Raising a lower bound with T1 and T2 operators, a few at a time: 6 electrons in 5 orbitals of the molecule C₃H₆ClFO (SMILES FOCCCCl) with its C5–H12 bond stretched to 2.45 Å

The molecule C₃H₆ClFO (SMILES FOCCCCl, with its heavy atoms numbered from the left), with its C5–H12 bond stretched from 1.09 to 2.45 Å. Bond lengths in Å: C4–C5 1.52. We keep 6 electrons in 5 localized RHF/6-31G orbitals, and freeze the other 52. Filled in the mean field: 1 = σ(C4–C5), 2 = σ(C5–H12), 3 = p(Cl). Empty: 4 = σ*(C5–H12), 5 = σ*(C4–C5).

Let a_p and b_p remove an up and a down electron from orbital p, and E_pq = a_p†a_q + b_p†b_q. Then H = Σ h_pq E_pq + ½ Σ (pq|rs) (E_pq E_rs − δ_qr E_ps) is defined by these rounded integrals, with h_pq = h_qp and (pq|rs) = (qp|rs) = (rs|pq). Any others are set to zero. That can drop small repulsion integrals. With that and the rounding, this H is only a model of the active space. Energies are in millihartree.
h11 = −2590, h22 = −1790, h33 = −1878, h44 = −1767, h55 = −1609, h12 = −35, h13 = −31, h14 = −11, h15 = 174, h23 = −41, h24 = −334, h25 = 34, h34 = −10, h35 = 15, h45 = 20
(11|11) = 695, (11|22) = 311, (11|33) = 235, (11|44) = 355, (11|55) = 628, (22|22) = 420, (22|33) = 199, (22|44) = 425, (22|55) = 300, (33|33) = 527, (33|44) = 220, (33|55) = 230, (44|44) = 458, (44|55) = 345, (55|55) = 619
(12|12) = 17, (14|14) = 21, (15|15) = 152, (24|24) = 172, (25|25) = 12, (34|34) = 3, (35|35) = 2, (45|45) = 19
(11|12) = −7, (11|13) = −7, (11|14) = −12, (11|15) = −18, (11|23) = 10, (11|24) = 133, (11|25) = −27, (11|34) = 8, (11|35) = −13, (22|12) = 19, (22|13) = 2, (22|14) = 19, (22|15) = −56, (22|24) = −12, (22|34) = 13, (22|35) = −4, (22|45) = −7, (33|13) = 3, (33|14) = −3, (33|15) = −27, (33|23) = 2, (33|24) = 49, (33|25) = 2, (33|34) = −20, (33|35) = 14, (33|45) = 8, (44|12) = 16, (44|13) = 2, (44|14) = 15, (44|15) = −76, (44|24) = 14, (44|34) = 14, (44|35) = −4, (44|45) = −2, (55|12) = −9, (55|13) = −7, (55|14) = −11, (55|15) = 7, (55|23) = 9, (55|24) = 127, (55|25) = −23, (55|34) = 7, (55|35) = −14, (55|45) = 3
(12|14) = 18, (12|15) = −16, (12|24) = 8, (12|25) = −8, (12|45) = −13, (13|15) = −6, (14|15) = −7, (14|24) = 4, (14|25) = −11, (14|45) = −17, (15|23) = −2, (15|24) = −46, (15|25) = −9, (15|34) = −2, (15|35) = −4, (15|45) = −8, (23|24) = 10, (24|25) = −8, (24|34) = −2, (24|35) = −2, (24|45) = 8, (25|45) = 13

E₀ is the lowest energy of this finite-basis H for N↑ = 3 up and N↓ = 3 down electrons. Write u_p = a_p†a_p and d_p = b_p†b_p for the occupations. ⟨H⟩ is linear in the moments, the expectation values of normal-ordered products, which make up the reduced density matrices (RDMs). As H is real, we can take the state to be real, so that a product and its adjoint have the same moment. We also average every state over exchanging up and down, so that ⟨d1⟩ = ⟨u1⟩ and so on. Minimizing ⟨H⟩ over all values of the moments that meet a chosen set of necessary conditions is a semidefinite program, and gives a lower bound (the variational 2-RDM method, or bootstrap).

The N-representability conditions that we impose are:
- Sum rules: ⟨(N↑ − 3)X⟩ = ⟨(N↓ − 3)X⟩ = 0, where X is 1, a_p†a_q or b_p†b_q.
- The square O†O has ⟨O†O⟩ ≥ 0 for every real combination O of the operators in a chosen basis, so that their moment matrix ⟨A†B⟩ is positive semidefinite. It has a block for each way of changing N↑ and N↓, up to exchanging them: a†a (with b†b and 1), a†b, aa, ba, a†a†, a†b†, a and a†. Complete blocks give the P (pair), Q (hole pair) and G (particle–hole) conditions.

For a cubic operator O, the three-body terms cancel in the anticommutator {O†, O} = O†O + OO†, which we take as its square. So ⟨{O†, O}⟩ ≥ 0 is one more condition on the same moments (Erdahl). Cubic operators in the basis get blocks of their own, with entries ⟨{A†, B}⟩. The blocks are a†aa (with b†ba) and b†aa, which if complete give the T2 condition, and aaa and baa, which give T1.

This H is small enough to diagonalize, so we do that first. To make a trial state, we take the main kets of the exact lowest state, and optimize and round their amplitudes. This trial state, which we don't normalize, gives an upper bound. In its kets, pq creates the singlet pair a_p†b_q† + a_q†b_p†, and pp creates a_p†b_p†.
ψ = 1000|11 22 33⟩ − 431|11 33 44⟩ − 82|22 33 55⟩ + 37|33 44 55⟩ + 30|11 24 33⟩ + 27|11 33 45⟩ − 20|12 33 45⟩ − 17|11 23 44⟩ − 15|11 22 34⟩ − 10|15 33 44⟩ − 9|14 22 33⟩ − 7|12 33 55⟩ + 7|15 22 33⟩ − 7|22 33 44⟩ + 5|15 24 33⟩ + 5|22 33 45⟩ − 5|25 33 44⟩ − 4|11 33 55⟩ − 4|13 22 55⟩ + 4|14 33 55⟩ − 3|24 33 55⟩ + 2|13 44 55⟩ − |11 25 34⟩ + |22 34 55⟩ + |23 44 55⟩
Its energy is U ≈ −8018.865, and its correlation energy, counted from its first ket, is 91. The orbitals hold 1.98, 1.68, 2.00, 0.32 and 0.02 electrons. By the gap we mean U minus the lower bound, and by a gain or loss a rise or fall of the lower bound. We also use E₀ to judge our progress and decide when to stop.

We start with every linear and quadratic operator in the basis. The bound is then −8020.499.

At each step we look for single operators or small groups that would rule out the current minimizer, and shortlist them, mainly by cheap estimates that use ψ. We try each candidate by solving again, and keep the one that raises the bound most per operator. Those that we show or work through are picked afterwards: the winner, and a sample that favours large gains and violations. Choices are made before rounding, and ties or very near ties are broken arbitrarily. Gains, losses and computed bounds follow from the rounded gaps, so a very small gain or loss shows as zero. Moments, matrix entries, weights and other diagnostics are each rounded from unrounded values, so they can disagree in the last digits, or show as zero when small. Numbers are computed in floating point unless they are called proved. Proved bounds are rounded outwards, and the windows between them come from the printed numbers, as do percentages. By the minimizer we mean the optimal moments, taken near their analytic centre if they aren't unique.

The dual solution is a certificate: it writes ⟨H⟩ as the bound plus nonnegative terms, such as weighted squares. A term's slack is its value in ψ, so the slacks add up to the gap and show where the bound, or ψ, falls short. In a tight certificate, an operator's square can therefore have a large weight only if the operator nearly annihilates ψ. A certificate's split into squares isn't unique, so squares that we quote in different places can come from different splits. If a square averages to −v at the minimizer, forcing it up to zero should raise the bound by about kv²/2, where k is its stiffness. A new operator often gains more than that, since it allows other squares too. One extra solve gives the stiffness of every square: 1/k = gᵀ(∇²Φ)⁻¹g, where g is the gradient of that average with respect to the independent moments, and Φ = −μ Σ log det is the interior-point solver's barrier, summed over the blocks and scalar inequalities, at the central path's point with μ = gap/200.

Step 1. The gap is 1.634. We try 12 candidates, and show 6.
Terms with most slack, taking at most one from each block: the square of a1†a2 + b1†b2 − 0.98 u5 + 1.26 + … with weight 32 has 0.45; the square of a1†b5 − 0.56 a1†b1 − 0.51 a5†b5 − 0.17 a3†b3 + … with weight 336 has 0.22; the square of b5a4 + b4a5 + 0.77 b5a5 − 0.31 b4a4 + … with weight 41 has 0.14.
The off-diagonal moments that lower the minimizer's energy most, relative to ψ, are ⟨a1†b1†b5a5⟩ = −0.087 (−0.082 in ψ; coefficient 304 in ⟨H⟩, counting every term with this moment), ⟨a1†b2†b4a5⟩ = 0.029 (0.021 in ψ; coefficient −184 in ⟨H⟩), ⟨a1†b1†b4a4⟩ = −0.025 (−0.006 in ψ; coefficient 42 in ⟨H⟩) and ⟨d1a2†a4⟩ = 0.0129 (0.0138 in ψ; coefficient 532 in ⟨H⟩).
add | lowest eigenvector of the enlarged matrix | eigenvalue −v | eigenvector's square in ψ | k | kv²/2 | gain
b1†a5a1, b1†a4a2, b2†a4a1 | 0.9 b1†a5a1 + 0.5 b1†a4a2 + 0.1 b2†a4a1 | −0.0012 | 0.00075 | 430000 | 0.31 | 0.261
b1†a5a1, b2†a4a1 | b1†a5a1 + 0.08 b2†a4a1 | −0.00087 | 0.00050 | 610000 | 0.23 | 0.197
b1†a5a1, b2†a4a1, b4†a2a1 | 0.9 b1†a5a1 + 0.4 b2†a4a1 − 0.1 b4†a2a1 | −0.0013 | 0.00048 | 500000 | 0.42 | 0.365
b1a4a1, b2a5a1 | b2a5a1 − 0.08 b1a4a1 | −0.0010 | 0.00044 | 350000 | 0.18 | 0.186
b1a4a1, b2a5a1, b2a4a2 | 0.9 b2a5a1 + 0.4 b2a4a2 − 0.1 b1a4a1 | −0.0012 | 0.00068 | 390000 | 0.28 | 0.278
b1a4a1, b2a5a1, b1a5a2 | 0.8 b2a5a1 + 0.6 b1a5a2 − 0.1 b1a4a1 | −0.0017 | 0.0010 | 170000 | 0.25 | 0.225
We keep b1†a5a1, b2†a4a1 and b4†a2a1. To see why b2†a4a1 and b4†a2a1 go together, note that b2†a4a1|11 33 44⟩ = −b4†a2a1|11 22 33⟩. These kets have amplitudes −431 and 1000 in ψ, so they cancel in b2†a4a1 − 0.43 b4†a2a1. Its square averages to 0.0046 in ψ, against 0.16 for b2†a4a1 alone. The new certificate has b4†a2a1 in the square of b1†a5a1 + 0.33 b2†a4a1 − 0.12 b4†a2a1, with weight 356.

Step 2. The gap is 1.269. We try 31 candidates, and show 9.
(a) The minimizer has ⟨a1†b4†b5a2⟩ = 0.0109 (0.0084 in ψ; coefficient −52 in ⟨H⟩). For A = b1†a5a1, B = b2†a4a1, C = b4†a2a1 and D = b5†a2a1,
⟨{A†, A}⟩ = ⟨u1⟩ + ⟨u1u5⟩ − ⟨u1d1⟩ − ⟨u1d5⟩ = 0.00097
⟨{A†, B}⟩ = −⟨a1†b4†b5a2⟩ = −0.01093, ⟨{B†, B}⟩ = ⟨u2⟩ + ⟨u1u4⟩ − ⟨u1d2⟩ − ⟨u2d4⟩ = 0.1600
⟨{A†, C}⟩ = −⟨a1†b2†b5a4⟩ = −0.02277, ⟨{B†, C}⟩ = −⟨a2†b2†b4a4⟩ = 0.3620, ⟨{C†, C}⟩ = ⟨u4⟩ + ⟨u1u2⟩ − ⟨u1d4⟩ − ⟨u2d4⟩ = 0.8357
⟨{A†, D}⟩ = −⟨a1†b2†b5a5⟩ = −0.0084, ⟨{B†, D}⟩ = −⟨a2†b2†b5a4⟩ = −0.024, ⟨{C†, D}⟩ = ⟨a4†a5⟩ − ⟨d1a4†a5⟩ − ⟨d2a4†a5⟩ = 0.000, ⟨{D†, D}⟩ = ⟨u5⟩ + ⟨u1u2⟩ − ⟨u1d5⟩ − ⟨u2d5⟩ = 0.84
So O = A + 0.44B − 0.17C + 0.02D has ⟨{O†, O}⟩ = −0.00036, against 0.00027 in ψ.
Adding b5†a2a1 would give the enlarged matrix the lowest eigenvalue −0.00031, whose eigenvector's square has stiffness 1800000, which suggests a gain of 0.086. It gains 0.092.
(b) The minimizer has ⟨u5⟩ = 0.0091 (0.0086 in ψ) and ⟨u1d5⟩ = 0.00103 (0.00136 in ψ). For A = b1a5a1 and B = b1a4a1,
⟨{A†, A}⟩ = 1 − 2⟨u1⟩ − ⟨u5⟩ + ⟨u1u5⟩ + ⟨u1d1⟩ + ⟨u1d5⟩ = 0.00032
⟨{A†, B}⟩ = −⟨a4†a5⟩ + ⟨u1a4†a5⟩ + ⟨d1a4†a5⟩ = −0.0098, ⟨{B†, B}⟩ = 1 − 2⟨u1⟩ − ⟨u4⟩ + ⟨u1u4⟩ + ⟨u1d1⟩ + ⟨u1d4⟩ = 0.16
So O = A + 0.06B has ⟨{O†, O}⟩ = −0.00028, against 0.00016 in ψ.
Adding b1a4a1 and b1a5a1 would give eigenvalue −0.00028 and stiffness 1100000, so we expect 0.043. They gain 0.034, though neither helps alone.
(c) The minimizer has ⟨a1†a2⟩ = −0.0023 (−0.0004 in ψ; coefficient −140 in ⟨H⟩). For A = b1†a4a2 and B = b2†a4a2,
⟨{A†, A}⟩ = ⟨u1⟩ − ⟨u1d2⟩ − ⟨u1d4⟩ + ⟨u2u4⟩ = 0.00033
⟨{A†, B}⟩ = ⟨a1†a2⟩ − ⟨d2a1†a2⟩ − ⟨d4a1†a2⟩ = −0.00089, ⟨{B†, B}⟩ = ⟨u2⟩ + ⟨u2u4⟩ − ⟨u2d2⟩ − ⟨u2d4⟩ = 0.0007
So O = A + 0.8B has ⟨{O†, O}⟩ = −0.00065, against 0.00078 in ψ.
Adding b1†a4a2 and b2†a4a2 would give eigenvalue −0.0011 and stiffness 220000, so we expect 0.13. They gain 0.167, and separately they gain 0.036 and 0.063.
Gains from other candidates: b1†a4a1, b1†a4a2 and b2†a5a2 → 0.216; b2†a2a1 → 0.002; b2†a5a2 → 0.073; b4†a5a1 → 0.017; b4†a4a2 → 0.030; b5†a4a2 → 0.007.
We keep b5†a2a1, which takes two electrons from σ(C4–C5) and σ(C5–H12) and puts one into σ*(C4–C5).

Step 3. The gap is 1.177. We try 32 candidates, and show 7.
Slack in each block or other part of the certificate, leaving out any that rounds to zero: a†a 0.52, a†b 0.10, ba 0.26, a†a† 0.09, a†b† 0.14, b†aa 0.07.
Terms with most slack: the square of a2†a4 + b2†b4 + 0.41 a4†a2 + 0.43 + … with weight 59 has 0.19; the square of b5a4 + b4a5 − 0.29 b4a4 − 0.17 b2a2 + … with weight 50 has 0.14; the square of a1†b1† + 0.36 a3†b3† − 0.1 a3†b5† − 0.1 a5†b3† + … with weight 274 has 0.09.
The minimizer has ⟨a1†b2†b1a2⟩ = 0.0002 (0.0009 in ψ; coefficient 34 in ⟨H⟩) and ⟨u1u4⟩ = 0.1563 (0.1573 in ψ). For A = b1†a4a1, B = b2†a4a2, C = b1†a5a2 and D = b5†a2a1,
⟨{A†, A}⟩ = ⟨u1⟩ + ⟨u1u4⟩ − ⟨u1d1⟩ − ⟨u1d4⟩ = 0.0010
⟨{A†, B}⟩ = −⟨a1†b2†b1a2⟩ = −0.0002, ⟨{B†, B}⟩ = ⟨u2⟩ + ⟨u2u4⟩ − ⟨u2d2⟩ − ⟨u2d4⟩ = 0.0007
⟨{A†, C}⟩ = ⟨a1†a4†a5a2⟩ = 0.014, ⟨{B†, C}⟩ = −⟨a1†b4†b5a2⟩ = −0.010, ⟨{C†, C}⟩ = ⟨u1⟩ − ⟨u1d2⟩ − ⟨u1d5⟩ + ⟨u2u5⟩ = 0.16
⟨{A†, D}⟩ = −⟨a1†b2†b4a5⟩ = −0.029, ⟨{B†, D}⟩ = ⟨a1†b2†b5a4⟩ = 0.021, ⟨{C†, D}⟩ = ⟨a1†b1†b5a5⟩ = −0.08, ⟨{D†, D}⟩ = ⟨u5⟩ + ⟨u1u2⟩ − ⟨u1d5⟩ − ⟨u2d5⟩ = 0.84
So O = A − 0.8B − 0.1C + 0.04D has ⟨{O†, O}⟩ = −0.0027, against 0.00063 in ψ.
Adding b1†a4a1, b1†a5a2 and b2†a4a2 would give eigenvalue −0.0018 and stiffness 120000, so we expect 0.19. They gain 0.140, and separately they gain 0.002, 0.000 and 0.004.
Other candidates:
add | eigenvector | −v | in ψ | k | kv²/2 | gain
b1†a4a1, b1†a4a2, b2†a4a2 | 0.7 b1†a4a2 − 0.5 b1†a4a1 + 0.5 b2†a4a2 + 0.2 b1†a5a1 + … | −0.0017 | 0.00033 | 200000 | 0.29 | 0.233
b1†a4a1, b1†a5a2 | b1†a4a1 − 0.1 b2†a4a1 − 0.08 b1†a5a1 − 0.07 b1†a5a2 + … | −0.00085 | 0.00028 | 130000 | 0.047 | 0.052
b2†a5a2 | 0.7 b2†a5a2 − 0.6 b1†a5a1 − 0.4 b2†a4a1 + 0.2 b4†a2a1 + … | −0.0010 | 0.00067 | 120000 | 0.060 | 0.102
b4†a4a2 | 0.9 b1†a5a1 + 0.3 b2†a4a1 − 0.3 b4†a4a2 − 0.1 b4†a2a1 + … | −0.00012 | 0.00016 | 2500000 | 0.018 | 0.030
b5†a4a1 | 0.9 b1†a5a1 + 0.3 b2†a4a1 − 0.1 b4†a2a1 + 0.021 b5†a4a1 + … | −0.000070 | 0.00014 | 8200000 | 0.020 | 0.024
b1a5a1, b2a5a4 | 0.8 b1a5a1 − 0.6 b2a5a4 | −0.00034 | 0.00046 | 650000 | 0.038 | 0.039
We keep b2†a5a2, which takes two electrons from σ(C5–H12) and σ*(C4–C5) and puts one into σ(C5–H12). The new certificate has b2†a5a2 in the square of b1†a5a1 + 0.38 b2†a4a1 − 0.24 b2†a5a2 − 0.13 b4†a2a1 + …, with weight 340.

Step 4. The gap is 1.075. We try 32 candidates.
As a check, we then solve for each operator not yet in block b†aa, with these gains: b1†a2a1 → 0.000; b1†a3a1 → 0.001; b1†a4a1 → 0.003; b1†a3a2 → 0.000; b1†a4a2 → 0.087; b1†a5a2 → 0.001; b1†a4a3 → 0.003; b1†a5a3 → 0.009; b1†a5a4 → 0.051; b2†a2a1 → 0.000; b2†a3a1 → 0.001; b2†a5a1 → 0.008; b2†a3a2 → 0.000; b2†a4a2 → 0.000; b2†a4a3 → 0.000; b2†a5a3 → 0.001; b2†a5a4 → 0.020; b3†a2a1 → 0.002; b3†a3a1 → 0.000; b3†a4a1 → 0.000; b3†a5a1 → 0.000; b3†a3a2 → 0.000; b3†a4a2 → 0.000; b3†a5a2 → 0.005; b3†a4a3 → 0.000; b3†a5a3 → 0.001; b3†a5a4 → 0.000; b4†a3a1 → 0.009; b4†a4a1 → 0.002; b4†a5a1 → 0.017; b4†a3a2 → 0.000; b4†a4a2 → 0.072; b4†a5a2 → 0.025; b4†a4a3 → 0.001; b4†a5a3 → 0.001; b4†a5a4 → 0.003; b5†a3a1 → 0.006; b5†a4a1 → 0.024; b5†a5a1 → 0.001; b5†a3a2 → 0.000; b5†a4a2 → 0.008; b5†a5a2 → 0.045; b5†a4a3 → 0.000; b5†a5a3 → 0.000; b5†a5a4 → 0.025.
The best of these is also the best of our candidates. We keep b1†a4a2, which takes two electrons from σ(C5–H12) and σ*(C5–H12) and puts one into σ(C4–C5).

Step 5. The gap is 0.988. We try 31 candidates, and show 8.
(a) The minimizer has ⟨a1†b1†b4a4⟩ = −0.017 (−0.006 in ψ; coefficient 42 in ⟨H⟩). For A = b1†a4a2, B = b1†a5a2 and C = b4†a2a1,
⟨{A†, A}⟩ = ⟨u1⟩ − ⟨u1d2⟩ − ⟨u1d4⟩ + ⟨u2u4⟩ = 0.00042
⟨{A†, B}⟩ = −⟨d1a4†a5⟩ + ⟨u2a4†a5⟩ = 0.0096, ⟨{B†, B}⟩ = ⟨u1⟩ − ⟨u1d2⟩ − ⟨u1d5⟩ + ⟨u2u5⟩ = 0.16
⟨{A†, C}⟩ = ⟨a1†b1†b4a4⟩ = −0.017, ⟨{B†, C}⟩ = ⟨a1†b1†b5a4⟩ = 0.00, ⟨{C†, C}⟩ = ⟨u4⟩ + ⟨u1u2⟩ − ⟨u1d4⟩ − ⟨u2d4⟩ = 0.83
So O = A − 0.06B + 0.02C has ⟨{O†, O}⟩ = −0.00050, against 0.00025 in ψ.
Adding b1†a5a2 would give eigenvalue −0.00062 and stiffness 600000, so we expect 0.12. It gains 0.173.
(b) The minimizer has ⟨u5⟩ = 0.0089 (0.0086 in ψ) and ⟨a1†b1†b2a2⟩ = 0.007 (0.003 in ψ; coefficient 34 in ⟨H⟩). For A = b1a5a1, B = b1a4a1 and C = b2a5a2,
⟨{A†, A}⟩ = 1 − 2⟨u1⟩ − ⟨u5⟩ + ⟨u1u5⟩ + ⟨u1d1⟩ + ⟨u1d5⟩ = 0.00040
⟨{A†, B}⟩ = −⟨a4†a5⟩ + ⟨u1a4†a5⟩ + ⟨d1a4†a5⟩ = −0.0095, ⟨{B†, B}⟩ = 1 − 2⟨u1⟩ − ⟨u4⟩ + ⟨u1u4⟩ + ⟨u1d1⟩ + ⟨u1d4⟩ = 0.16
⟨{A†, C}⟩ = ⟨a1†b1†b2a2⟩ = 0.0071, ⟨{B†, C}⟩ = 0, ⟨{C†, C}⟩ = 1 − 2⟨u2⟩ − ⟨u5⟩ + ⟨u2u5⟩ + ⟨u2d2⟩ + ⟨u2d5⟩ = 0.16
So O = A + 0.06B − 0.04C has ⟨{O†, O}⟩ = −0.00048, against 0.00018 in ψ.
Adding b1a4a1, b1a5a1 and b2a5a2 would give eigenvalue −0.00048 and stiffness 1500000, so we expect 0.17. They gain 0.163, though none of them helps alone.
Gains from other candidates: b1†a4a1 → 0.056; b2†a5a4 → 0.023; b4†a4a1 → 0.004; b4†a5a2 and b4†a5a4 → 0.061; b5†a5a1 → 0.006; b5†a5a4 → 0.036.
We keep b1†a5a2, which takes two electrons from σ(C5–H12) and σ*(C4–C5) and puts one into σ(C4–C5). Note that (b1†a4a2)†|11 33 45⟩ = −(b1†a5a2)†|11 33 44⟩. These kets have amplitudes 27 and −431 in ψ, so they cancel in the adjoint of b1†a4a2 − 0.063 b1†a5a2. Its square averages to 0.00016 in ψ, against 0.00071 for b1†a4a2 alone. The new certificate has b1†a5a2 in the square of b1†a4a2 + 0.17 b1†a5a1 − 0.08 b2†a5a2 − 0.06 b1†a5a2 + …, with weight 444.

Step 6. The gap is 0.815. We try 31 candidates, and show 8.
Slack by part: a†a 0.34, a†b 0.09, ba 0.13, a†a† 0.04, a†b† 0.08, b†aa 0.14.
The minimizer has ⟨u5d5⟩ = 0.0076 (0.0069 in ψ) and ⟨a1†b4†b5a2⟩ = 0.0097 (0.0084 in ψ; coefficient −52 in ⟨H⟩). For A = b5†a5a4, B = b1†a5a1, C = b2†a4a1 and D = b4†a2a1,
⟨{A†, A}⟩ = ⟨u5⟩ + ⟨u4u5⟩ − ⟨u4d5⟩ − ⟨u5d5⟩ = 0.00014
⟨{A†, B}⟩ = −⟨a1†b4†b1a5⟩ = 0.00025, ⟨{B†, B}⟩ = ⟨u1⟩ + ⟨u1u5⟩ − ⟨u1d1⟩ − ⟨u1d5⟩ = 0.00084
⟨{A†, C}⟩ = ⟨a1†b5†b2a5⟩ = 0.00023, ⟨{B†, C}⟩ = −⟨a1†b4†b5a2⟩ = −0.00970, ⟨{C†, C}⟩ = ⟨u2⟩ + ⟨u1u4⟩ − ⟨u1d2⟩ − ⟨u2d4⟩ = 0.1608
⟨{A†, D}⟩ = 0, ⟨{B†, D}⟩ = −⟨a1†b2†b5a4⟩ = −0.0204, ⟨{C†, D}⟩ = −⟨a2†b2†b4a4⟩ = 0.3611, ⟨{D†, D}⟩ = ⟨u4⟩ + ⟨u1u2⟩ − ⟨u1d4⟩ − ⟨u2d4⟩ = 0.834
So O = A − 0.9B − 0.2C + 0.07D has ⟨{O†, O}⟩ = −0.00024, against 0.00016 in ψ.
Adding b5†a5a4 would give eigenvalue −0.00023 and stiffness 370000, so we expect 0.010. It gains 0.021.
Other candidates:
add | eigenvector | −v | in ψ | k | kv²/2 | gain
b1†a3a2 | b1†a4a2 − 0.1 b1†a5a1 + 0.07 b1†a3a2 − 0.06 b1†a5a2 + … | −0.000028 | 0.000074 | 3200000 | 0.001 | 0.004
b2†a5a1 | 0.8 b2†a5a1 + 0.4 b2†a5a2 − 0.3 b2†a4a1 − 0.2 b1†a5a1 + … | −0.00050 | 0.00018 | 66000 | 0.008 | 0.011
b4†a5a1 | 0.7 b1†a5a1 − 0.5 b4†a5a1 + 0.4 b2†a4a1 + 0.3 b1†a4a2 + … | −0.000095 | 0.00020 | 270000 | 0.001 | 0.006
b4†a4a2 | 0.6 b4†a4a2 − 0.5 b1†a5a1 + 0.4 b2†a5a2 − 0.4 b1†a4a2 + … | −0.00059 | 0.00035 | 130000 | 0.023 | 0.086
b4†a5a2 | 0.7 b1†a5a1 − 0.6 b2†a5a2 + 0.4 b2†a4a1 − 0.05 b4†a5a2 + … | −0.00016 | 0.00023 | 450000 | 0.006 | 0.023
b5†a5a2 | 0.8 b1†a5a1 + 0.4 b5†a5a2 + 0.3 b1†a4a2 + 0.3 b2†a4a1 + … | −0.00026 | 0.00014 | 390000 | 0.013 | 0.043
b2a5a1, b1a5a4 | 0.8 b1a5a4 + 0.6 b2a5a1 | −0.00022 | 0.00014 | 98000 | 0.002 | 0.002
We keep b4†a4a2, which takes two electrons from σ(C5–H12) and σ*(C5–H12) and puts one into σ*(C5–H12).

Step 7. The gap is 0.729. We try 31 candidates, and show 4.
Terms with most slack: the square of u1 + d1 + u5 − 1.16 + … with weight 85 has 0.13; the square of b1†a5a1 + 0.76 b1†a4a2 + 0.34 b2†a4a1 − 0.25 b4†a4a2 + … with weight 303 has 0.08.
Gains from some candidates: b1†a4a1 → 0.019; b2†a5a1 → 0.011; b5†a5a2 → 0.028; b2a5a1 and b1a5a4 → 0.004.
A larger group can help where its members can't. So when progress is slow, we may also add many of a block's operators at once, and repeatedly drop those that the certificate needs least. Of the groups along the way that are small enough for one step (never over 14) and keep over 15% of the gain that the pruning starts with, we take the one that gains most per operator. Blocks that are hardly violated or lack fewer than four operators are left out. A dash means that the operators added gain too little to be worth pruning, or that pruning left no such group. In block a†aa the pruning starts from only 64 of the missing operators.
block | lowest eigenvalue if complete | missing operators | gain from all | group left by pruning | its gain | per operator
a†aa | −0.0032 | 175 | 0.696 | u1a4, a2†a5a1, a2†a5a4, u4a5, b1†b2a1, d1a4, b2†b1a4, b2†b1a5, b4†b5a1, b4†b1a2, b4†b1a5, d4a5, b5†b1a5, b5†b2a5 | 0.042 | 0.0030
b†aa | −0.0018 | 42 | 0.644 | b1†a4a1, b2†a5a1, b5†a5a4 | 0.156 | 0.052
baa | −0.0018 | 50 | 0.642 | b1a2a1, b2a2a1, b1a4a1, b4a4a1, b1a5a1, b2a5a1, b4a5a1, b5a5a1, b1a5a2, b4a5a2, b5a5a2, b2a5a4, b4a5a4, b5a5a4 | 0.350 | 0.025
We keep b1†a4a1, b2†a5a1 and b5†a5a4.

Step 8. The gap is 0.573. We try 30 candidates, and show 8.
add | eigenvector | −v | in ψ | k | kv²/2 | gain
b2†a4a2 | 0.7 b2†a4a2 + 0.6 b5†a5a4 − 0.3 b1†a4a1 − 0.2 b2†a5a2 + … | −0.00025 | 0.00017 | 180000 | 0.006 | 0.013
b2†a5a3 | 0.9 b2†a5a1 − 0.2 b4†a4a2 + 0.2 b1†a4a1 − 0.1 b2†a5a3 + … | −0.000025 | 0.000059 | 5200000 | 0.002 | 0.005
b2†a5a4 | 0.7 b2†a5a1 − 0.5 b2†a5a2 + 0.4 b4†a4a2 − 0.03 b2†a5a4 + … | −0.00030 | 0.00015 | 180000 | 0.008 | 0.023
b2†a5a4, b4†a5a1, b5†a5a2 | 0.5 b4†a5a1 + 0.5 b5†a5a4 + 0.4 b1†a4a1 + 0.4 b5†a5a2 + … | −0.00088 | 0.00016 | 85000 | 0.033 | 0.082
b4†a5a1 | 0.7 b4†a5a1 + 0.4 b5†a5a4 + 0.4 b1†a4a1 − 0.3 b4†a4a2 + … | −0.00057 | 0.00018 | 140000 | 0.023 | 0.027
b4†a5a4 | 0.5 b4†a5a4 − 0.5 b2†a5a1 + 0.5 b5†a5a4 − 0.3 b4†a4a2 + … | −0.00057 | 0.00020 | 110000 | 0.018 | 0.032
b5†a4a2 | 0.5 b1†a4a1 + 0.5 b2†a5a1 − 0.4 b4†a4a2 + 0.3 b5†a4a2 + … | −0.000044 | 0.00010 | 1100000 | 0.001 | 0.008
b5a2a1, b2a5a1 | 0.8 b5a2a1 + 0.6 b2a5a1 | −0.00010 | 0.00024 | 130000 | 0.001 | 0.001
We keep b4†a5a4, which takes two electrons from σ*(C5–H12) and σ*(C4–C5) and puts one into σ*(C5–H12).

Step 9. The gap is 0.541. We try 30 candidates, and show 8.
add | eigenvector | −v | in ψ | k | kv²/2 | gain
b1†a2a1 | 0.7 b1†a2a1 − 0.5 b1†a4a1 − 0.4 b2†a5a1 + 0.3 b4†a4a2 + … | −0.00044 | 0.000066 | 61000 | 0.006 | 0.013
b1†a3a2 | 0.9 b1†a4a2 − 0.3 b1†a5a1 − 0.3 b1†a4a1 + 0.08 b1†a3a2 + … | −0.000033 | 0.000068 | 2400000 | 0.001 | 0.004
b1†a5a4, b4†a4a1, b5†a5a2 | 0.4 b5†a5a2 + 0.4 b4†a5a4 − 0.4 b2†a5a2 − 0.4 b4†a4a2 + … | −0.00069 | 0.00017 | 77000 | 0.018 | 0.049
b2†a4a2 | 0.6 b2†a4a2 + 0.6 b5†a5a4 − 0.4 b1†a4a1 + 0.09 b2†a4a1 + … | −0.00024 | 0.00016 | 180000 | 0.005 | 0.014
b4†a5a1 | 0.7 b4†a5a1 + 0.4 b1†a4a1 + 0.4 b5†a5a4 − 0.3 b1†a5a1 + … | −0.00053 | 0.00011 | 130000 | 0.018 | 0.022
b4†a5a2 | 0.6 b2†a5a2 − 0.5 b4†a5a4 − 0.4 b2†a5a1 + 0.1 b4†a5a2 + … | −0.00043 | 0.00015 | 390000 | 0.036 | 0.043
b5†a4a1 | 0.7 b1†a4a2 + 0.4 b5†a5a4 − 0.4 b2†a5a1 + 0.05 b5†a4a1 + … | −0.000084 | 0.00014 | 980000 | 0.003 | 0.004
b5a2a1, b2a5a1 | 0.8 b5a2a1 + 0.6 b2a5a1 | −0.00010 | 0.00025 | 110000 | 0.001 | 0.000
We keep b4†a5a2, which takes two electrons from σ(C5–H12) and σ*(C4–C5) and puts one into σ*(C5–H12).

Step 10. The gap is 0.498. We try 31 candidates, and show 9.
add | eigenvector | −v | in ψ | k | kv²/2 | gain
b1†a2a1 | 0.7 b1†a2a1 − 0.4 b1†a4a1 + 0.4 b4†a4a2 − 0.3 b2†a5a1 + … | −0.00033 | 0.000083 | 69000 | 0.004 | 0.009
b1†a5a3 | 0.9 b1†a5a1 − 0.3 b4†a4a2 + 0.2 b2†a4a1 − 0.06 b1†a5a3 + … | −0.000022 | 0.000092 | 7000000 | 0.002 | 0.005
b3†a4a1 | 0.6 b2†a5a2 − 0.5 b4†a5a4 − 0.3 b5†a5a4 − 0.07 b3†a4a1 + … | −0.000025 | 0.00014 | 5500000 | 0.002 | 0.006
b3†a5a2 | 0.8 b2†a5a2 + 0.4 b5†a5a4 − 0.3 b2†a4a1 − 0.04 b3†a5a2 + … | −0.00019 | 0.000092 | 980000 | 0.018 | 0.032
b4†a3a1 | 0.6 b1†a5a1 − 0.6 b2†a5a2 + 0.4 b4†a5a4 + 0.009 b4†a3a1 + … | −0.000063 | 0.00014 | 5000000 | 0.010 | 0.013
b4†a5a1 | 0.7 b4†a5a1 + 0.4 b1†a4a1 − 0.3 b1†a5a1 + 0.3 b5†a5a4 + … | −0.00039 | 0.000093 | 140000 | 0.011 | 0.022
b5†a4a1 | 0.6 b1†a4a2 + 0.5 b5†a5a4 + 0.4 b1†a4a1 + 0.05 b5†a4a1 + … | −0.00011 | 0.00016 | 830000 | 0.005 | 0.012
b5†a5a2 | 0.5 b5†a5a2 + 0.5 b1†a5a1 + 0.4 b5†a5a4 − 0.4 b2†a5a1 + … | −0.00030 | 0.00014 | 110000 | 0.005 | 0.015
b5a2a1, b1a5a2 | 0.9 b5a2a1 + 0.3 b1a5a2 | −0.000021 | 0.00010 | 1100000 | <0.001 | 0.000
We keep b3†a5a2, which takes two electrons from σ(C5–H12) and σ*(C4–C5) and puts one into p(Cl).

Step 11. The gap is 0.466. We try 31 candidates, and show 10.
Terms with most slack: the square of u5 + d5 + 0.98 u1 − 1.92 + … with weight 155 has 0.09; the square of b4a4 + 0.68 b5a4 + 0.68 b4a5 + 0.58 b5a5 + … with weight 42 has 0.042.
(a) The minimizer has ⟨u2d4⟩ = 0.0023 (0.0019 in ψ). For A = b2†a4a2, B = b1†a5a2, C = b2†a4a3 and D = b5†a2a1,
⟨{A†, A}⟩ = ⟨u2⟩ + ⟨u2u4⟩ − ⟨u2d2⟩ − ⟨u2d4⟩ = 0.00078
⟨{A†, B}⟩ = −⟨a1†b4†b5a2⟩ = −0.0091, ⟨{B†, B}⟩ = ⟨u1⟩ − ⟨u1d2⟩ − ⟨u1d5⟩ + ⟨u2u5⟩ = 0.162
⟨{A†, C}⟩ = −⟨d2a2†a3⟩ + ⟨u4a2†a3⟩ = 0.0068, ⟨{B†, C}⟩ = 0, ⟨{C†, C}⟩ = ⟨u2⟩ − ⟨u2d3⟩ − ⟨u2d4⟩ + ⟨u3u4⟩ = 0.16
⟨{A†, D}⟩ = ⟨a1†b2†b5a4⟩ = 0.0187, ⟨{B†, D}⟩ = ⟨a1†b1†b5a5⟩ = −0.08, ⟨{C†, D}⟩ = 0, ⟨{D†, D}⟩ = ⟨u5⟩ + ⟨u1u2⟩ − ⟨u1d5⟩ − ⟨u2d5⟩ = 0.83
So O = A + 0.05B − 0.04C − 0.02D has ⟨{O†, O}⟩ = −0.00027, against 0.00010 in ψ.
Adding b2†a4a2 and b2†a4a3 would give eigenvalue −0.00051 and stiffness 670000, so we expect 0.087. They gain 0.108, and separately they gain 0.016 and 0.007.
(b) The minimizer has ⟨a1†b5†b4a4⟩ = 0.00018 (−0.00010 in ψ; coefficient −68 in ⟨H⟩) and ⟨u5d5⟩ = 0.00719 (0.00691 in ψ). For A = b4†a5a1, B = b5†a5a4 and C = b4†a4a2,
⟨{A†, A}⟩ = ⟨u4⟩ + ⟨u1u5⟩ − ⟨u1d4⟩ − ⟨u4d5⟩ = 0.00014
⟨{A†, B}⟩ = −⟨a1†b5†b4a4⟩ = −0.00018, ⟨{B†, B}⟩ = ⟨u5⟩ + ⟨u4u5⟩ − ⟨u4d5⟩ − ⟨u5d5⟩ = 0.00020
⟨{A†, C}⟩ = ⟨a1†a5†a4a2⟩ = 0.00032, ⟨{B†, C}⟩ = ⟨a2†b5†b4a5⟩ = 0.00024, ⟨{C†, C}⟩ = ⟨u4⟩ + ⟨u2u4⟩ − ⟨u2d4⟩ − ⟨u4d4⟩ = 0.0014
So O = A + 0.8B − 0.3C has ⟨{O†, O}⟩ = −0.00020, against 0.00033 in ψ.
Adding b4†a5a1 would give eigenvalue −0.00042 and stiffness 140000, so we expect 0.012. It gains 0.031.
Gains from other candidates: b1†a2a1 → 0.008; b1†a3a2 → 0.004; b1†a5a4 → 0.015; b3†a5a3 → 0.003; b4†a4a3 → 0.007; b5†a5a1 → 0.010; b5†a4a2 → 0.010; b5a2a1 and b5a5a2 → 0.001.
We keep b2†a4a2 and b2†a4a3.

In tables, O combines the new operators, and perhaps some already in the basis, so that its square has a negative average at the minimizer.

Steps 12 to 20, showing only what we keep:
step | gap | add | O | ⟨{O†, O}⟩ | in ψ | gain
12 | 0.358 | b1†a5a4, b5†a5a1 | b1†a5a1 − b4†a5a4 − 0.9 b5†a5a1 + 0.8 b4†a4a2 + 0.4 b2†a5a2 − 0.04 b1†a5a4 | −0.00064 | 0.00049 | 0.053
13 | 0.305 | b4†a5a1 | b4†a5a1 − 0.6 b2†a5a1 − 0.6 b5†a5a4 + 0.2 b4†a5a4 − 0.02 b4†a2a1 | −0.00024 | 0.000054 | 0.040
14 | 0.265 | b2†a5a4 | b4†a5a1 − 0.7 b4†a5a4 − 0.3 b5†a5a1 − 0.24 b4†a5a2 + 0.12 b2†a5a4 − 0.016 b1†a5a4 | −0.00012 | 0.00033 | 0.043
15 | 0.222 | b3†a5a4 | (no short one found with round coefficients and a sizeable violation) | – | – | 0.031
16 | 0.191 | b4†a4a1 | (no short one found with round coefficients and a sizeable violation) | – | – | 0.017
17 | 0.174 | b4†a5a3 | (no short one found with round coefficients and a sizeable violation) | – | – | 0.012
18 | 0.162 | b1†a2a1 | b1†a2a1 + 0.9 b1†a4a2 + 0.3 b1†a4a1 − 0.1 b1†a5a2 − 0.1 b2†a5a2 | −0.000053 | 0.000056 | 0.009
19 | 0.153 | b5†a5a2 | (no short one found with round coefficients and a sizeable violation) | – | – | 0.009
20 | 0.144 | b2†a2a1, b2†a3a1 | b2†a2a1 + 0.6 b1†a2a1 + 0.4 b2†a5a1 − 0.04 b2†a3a1 + 0.035 b4†a2a1 − 0.02 b1†a5a2 | −0.000053 | 0.000043 | 0.019

With 27 operators added, the bound is −8018.990 and the gap is 0.125. We stop here to keep the program small.

To judge what completing one block would gain, we can add up kv²/2 over the negative eigenvectors that it would have at the last minimizer:
block | lowest eigenvalue | Σ kv²/2 | gain
a†aa | −0.00039 | 0.13 | 0.092
b†aa | −0.000095 | 0.009 | 0.040
aaa | 0 | 0 | 0.000
baa | −0.00010 | 0.013 | 0.038
Completing every cubic block would leave a gap of 0.032.

To see which of the first 18 choices still matter, we take each out of the final basis in turn:
operators | gain when added | loss if removed now
b1†a5a1, b2†a4a1, b4†a2a1 | 0.365 | 0.101
b5†a2a1 | 0.092 | 0.050
b2†a5a2 | 0.102 | 0.041
b1†a4a2 | 0.087 | 0.002
b1†a5a2 | 0.173 | 0.053
b4†a4a2 | 0.086 | 0.015
b1†a4a1, b2†a5a1, b5†a5a4 | 0.156 | 0.108
b4†a5a4 | 0.032 | 0.041
b4†a5a2 | 0.043 | 0.014
b3†a5a2 | 0.032 | 0.018
b2†a4a2, b2†a4a3 | 0.108 | 0.078
b1†a5a4, b5†a5a1 | 0.053 | 0.071
b4†a5a1 | 0.040 | 0.050
b2†a5a4 | 0.043 | 0.022
b3†a5a4 | 0.031 | 0.027
b4†a4a1 | 0.017 | 0.013
b4†a5a3 | 0.012 | 0.013
b1†a2a1 | 0.009 | 0.014

The sum-of-squares certificate for the conditions that we chose, rounded to rational numbers and verified in exact arithmetic, proves E₀ ≥ −8018.990. These are some of its main squares:
weight | operator | slack
334 | a2†b2† + 0.43 a4†b4† + 0.16 a1†b2† + 0.16 a2†b1† + … | 0.021
608 | b4†a5a1 − 0.46 b2†a5a1 − 0.32 b2†a4a2 + 0.09 b5†a5a2 + … | 0.005
310 | b2†a5a1 − 0.3 b2†a5a2 − 0.27 b4†a4a2 + 0.18 b5†a5a1 + … | 0.002
223 | b4†a4a2 − 0.77 b5†a5a1 − 0.32 b2†a5a2 − 0.29 b1†a2a1 + … | 0.003
204 | b1†a4a1 − 0.53 b2†a4a2 − 0.39 b2†a5a2 − 0.36 b5†a5a4 + … | 0.008
149 | b1†a5a1 + 0.63 b2†a5a2 − 0.59 b4†a5a4 − 0.58 b2†a4a2 + … | 0.006
Note that a2†b2†|11 33 44⟩ = a4†b4†|11 22 33⟩. These kets have amplitudes −431 and 1000 in ψ, so they cancel in a2†b2† + 0.43 a4†b4†. Its square averages to 0.0014 in ψ, against 0.16 for a2†b2† alone.
Since b4†a5a1 takes an electron from the nearly empty σ*(C4–C5), and its adjoint puts an electron into the nearly full σ(C4–C5), both nearly annihilate ψ, and its square averages to only 0.0001 there.
Since b2†a5a1 takes an electron from the nearly empty σ*(C4–C5), and its adjoint puts an electron into the nearly full σ(C4–C5), both nearly annihilate ψ, and its square averages to only 0.0008 there.

With the trial state, we have proved −8018.990 ≤ E₀ ≤ −8018.864, a window of 0.126, or 0.14% of ψ's correlation energy. Our earlier diagonalization gave E₀ ≈ −8018.895, so the lower bound is off by 0.095 and the upper by 0.031.